The lowest band of a two-dimensional electron in a reversing magnetic field

H = −∂²/∂x² + (−i∂/∂y − A(x))² acts in the continuum plane. The field B = A′ is −2 for x < 0, 0 for 0 < x < 1, 0.5 for 1 < x < 2.5 and 1 for x > 2.5, and A(0) = 0. Enclose E, the bottom of the spectrum.

Bounds are rounded outwards (lower ones down, upper ones up), and the least values of G and the parabolas' minima are rounded down. Gaps come from the printed numbers.

Here A = −2x, 0, ½x − 0.5 and x − 1.75 in turn. For ψ = e^(iky)f(x), the potential for f is (A − k)², with lowest level E(k). The commutator of the two velocities gives H ≥ −B ≥ −1. Dropping the field altogether gives 0.

From above, take f = 4 + 3x − x² on −1 < x < 4, and 0 elsewhere.
x | ∫f² | ∫f′² | ∫Af² | ∫A²f²
−1 to 0 | 181/30 | 49/3 | 97/30 | 284/105
0 to 1 | 811/30 | 13/3 | 0 | 0
1 to 2.5 | 4329/80 | 3/2 | 24921/1280 | 168561/17920
2.5 to 4 | 1359/80 | 39/2 | 12717/640 | 55647/2240
The best k is ⟨A⟩ ≈ 0.4087, with energy 0.4000 + 0.3548 − 0.1670, so E ≤ 0.588.

At k = 0.3, for any continuous F, expanding ∫(f′ + Ff)² ≥ 0 bounds E(k) by the least of G = F′ − F² + (A − 0.3)².
x | F | G | least
below −0.5 | −0.4 + 1.6x | 1.53 + 2.48x + 1.44x² | 0.462
−0.5 to −0.25 | −0.52 + 1.36x | 1.1796 + 2.6144x + 2.1504x² | 0.410
−0.25 to 0 | −0.58 + 1.12x | 0.8736 + 2.4992x + 2.7456x² | 0.420
0 to 0.25 | −0.58 + 0.68x | 0.4336 + 0.7888x − 0.4624x² | 0.433
0.25 to 0.5 | −0.54 + 0.52x | 0.3184 + 0.5616x − 0.2704x² | 0.441
0.5 to 0.75 | −0.48 + 0.4x | 0.2596 + 0.384x − 0.16x² | 0.411
0.75 to 1 | −0.45 + 0.36x | 0.2475 + 0.324x − 0.1296x² | 0.417
1 to 1.25 | −0.49 + 0.4x | 0.7999 − 0.408x + 0.09x² | 0.430
1.25 to 1.5 | −0.54 + 0.44x | 0.7884 − 0.3248x + 0.0564x² | 0.428
1.5 to 1.75 | −0.6 + 0.48x | 0.76 − 0.224x + 0.0196x² | 0.428
1.75 to 2 | −0.67 + 0.52x | 0.7111 − 0.1032x − 0.0204x² | 0.423
2 to 2.25 | −0.83 + 0.6x | 0.5511 + 0.196x − 0.11x² | 0.435
2.25 to 2.5 | −1.1 + 0.72x | 0.15 + 0.784x − 0.2684x² | 0.432
2.5 to 2.75 | −1.1 + 0.72x | 3.7125 − 2.516x + 0.4816x² | 0.426
2.75 to 3 | −1.1 + 0.72x | 3.7125 − 2.516x + 0.4816x² | 0.435
above 3 | −1.64 + 0.9x | 2.4129 − 1.148x + 0.19x² | 0.678
So E(0.3) ≥ 0.410, against an uncertified estimate of 0.478.

Outside −4 ≤ k ≤ 4.75, |A − k| ≥ 4 for 0 ≤ x ≤ 2.5. Any zero of A − k then has 2.5 magnetic lengths of uniform field on each side. Cut out with Neumann ends, that oscillator starts above 0.98|B|, and the potential is higher everywhere else, so E(k) ≥ 0.98. In between, E(k) − k² is a minimum of functions linear in k, so it's concave and lies above its chords. Fine step potentials bound E(k) at each node:
k | E(k) ≥ | parabola below E back to the last node (rounded) | its minimum
−4 | 17.630 | – | –
0 | 0.565 | k² − 0.2663k + 0.5650 | 0.565 at 0
0.3 | 0.477 | k² − 0.5933k + 0.5650 | 0.476 at 0.30
0.4 | 0.478 | k² − 0.6900k + 0.5940 | 0.474 at 0.35
0.5 | 0.491 | k² − 0.7700k + 0.6260 | 0.478 at 0.4
1 | 0.695 | k² − 1.0920k + 0.7870 | 0.488 at 0.55
1.8 | 0.955 | k² − 2.4750k + 2.1700 | 0.638 at 1.24
2.8 | 0.998 | k² − 4.5570k + 5.9176 | 0.726 at 2.28
3.8 | 0.999 | k² − 6.5990k + 11.6352 | 0.748 at 3.30
4.75 | 0.999 | k² − 8.5500k + 19.0490 | 0.773 at 4.28
The weakest stretch, 0.3 to 0.4, gives E ≥ 0.474.

Finite elements at k = 0.346 give E ≤ 0.476227. Adding nodes where the bound is weakest, with each E(k) bounded to five places:
nodes | weakest k | lower | gap/max abs(B) | seconds
2 | 1.33 | −11 | 5.7 | 0.9
4 | 1.82 | 0.03 | 0.22 | 1
7 | 0.43 | 0.376 | 0.050 | 2
11 | 0.34 | 0.47609 | 6.9e-5 | 3
12 | 0.35 | 0.476185 | 2.1e-5 | 4
With 12 nodes, the parabolas stay above the unrounded upper bound outside [0.3, 0.4], so any minimizing k lies there.

At k = 0.346, ⟨x⟩ ≈ 1.25, ⟨(A − k)²⟩ ≈ 0.174 and E″ ≈ 1.4, and the regions hold 0.0946, 0.3045, 0.5076 and 0.0933 of the state (uncertified). The band dips at least 0.523 below the bulk Landau level 1.